Temple and Schur bounds for Cr₄ as a cubane

All 4 sites are Cr³⁺ (s = 3/2). H = Σ J Sᵢ·Sⱼ over 6 bonds (model values, cm⁻¹):
J = 10 on 1–3, 1–4, 2–3
J = 9 on 2–4, 3–4
J = 8 on 1–2
Bound E(S), the lowest energy of total spin S, and find the ground state's spin.

Bounds are rounded outwards (lower ones down, upper ones up), and the terms of Schur's sum are rounded up. Errors and differences come from the printed numbers.

With S(…) summing spins, H is H₀ = 8 S₁·S₂ + 10 S(1,2)·S₃ + 9 S(1,2,3)·S₄ plus V = S₁·S₄. If S(1,2) and S(1,2,3) have spins a and b, H₀ has Kambe's levels ε = −a(a+1) + 0.5 b(b+1) + 4.5 S(S+1) − 65.625. Also S₁·S₄ ≥ −(3/2)×(3/2 + 1) = −3.75.

By Weyl, a sector's nth level is at least its nth ε − 3.75; ρ is this bound for n = 2. Its first Kambe state has ⟨H⟩ = η ≥ E, where each bond of V adds J × projection factors × the dot product of the groups it joins. V's squared elements w to other states follow from 6j symbols, and only nonzero ones are listed. Temple gives E ≥ η − Σw/(ρ − η) if η < ρ. The Schur complement gives E ≥ L if L < ρ and Σ w/(ε − 3.75 − L) ≤ η − L.

S = 0, 4 multiplets: (a, b) = (3, 3/2) at ε = −75.75, (2, 3/2) at −69.75, (1, 3/2) at −65.75, (0, 3/2) at −63.75.
  η = −75.75 + 1×(4/5)×(−15/4) = −78.75, and ρ = −73.5.
  To (2, 3/2) at −69.75: w = 63/80 = 0.7875
  Temple: E ≥ −78.75 − 0.7875/5.25 ≥ −78.900.
  Schur: L = −78.896 works, as 0.7875/5.396 ≤ 0.146 ≤ 0.146.

S = 1, 9 multiplets: (a, b) = (3, 3/2) at ε = −66.75, (3, 5/2) at −64.25, (2, 1/2) at −62.25, (2, 3/2) at −60.75, …
  η = −66.75 + 1×(4/5)×(−11/4) = −68.95, and ρ = −68.
  To (3, 5/2) at −64.25: w = 9/25 = 0.36
  To (2, 1/2) at −62.25: w = 7/8 = 0.875
  To (2, 3/2) at −60.75: w = 847/2000 = 0.4235
  To (2, 5/2) at −58.25: w = 9/1000 = 0.009
  Temple: E ≥ −68.95 − 1.6675/0.95 ≥ −70.706, worse than Weyl's −70.5.
  Schur: L = −69.521 works, as 0.36/1.521 + 0.875/3.521 + 0.4235/5.021 + 0.009/7.521 ≤ 0.2367 + 0.2486 + 0.0844 + 0.0012 = 0.5709 ≤ 0.571.

Diagonalization certifies −78.856260 ≤ E(0) ≤ −78.856259. Errors from that upper end, relative to η − E ≈ −78.75 + 78.856259 = 0.106259, with Schur and Ritz keeping the lowest Kambe states exactly:
  Weyl: ≥ −79.5 (606%)
  Temple: ≥ −78.900 (41%)
  1 state: ≥ −78.896 (37%), ≤ −78.75 (100%)
  2 states: ≥ −78.85714 (0.83%), ≤ −78.8535 (2.6%)
  3 states: ≥ −78.856284 (0.024%), ≤ −78.856192 (0.063%)
Second-order perturbation theory, −78.75 − 0.7875/6 ≈ −78.881, is too low by 23% of η − E.

For other spins Weyl gives E(2) ≥ −52.5 from (3, 3/2), E(3) ≥ −25.5 from (3, 3/2), E(4) ≥ 13 from (3, 5/2), and no less for the rest. So S = 0 is lowest, by between −69.521 + 78.856259 = 9.335259 and −68.95 + 78.85626 = 9.90626 cm⁻¹.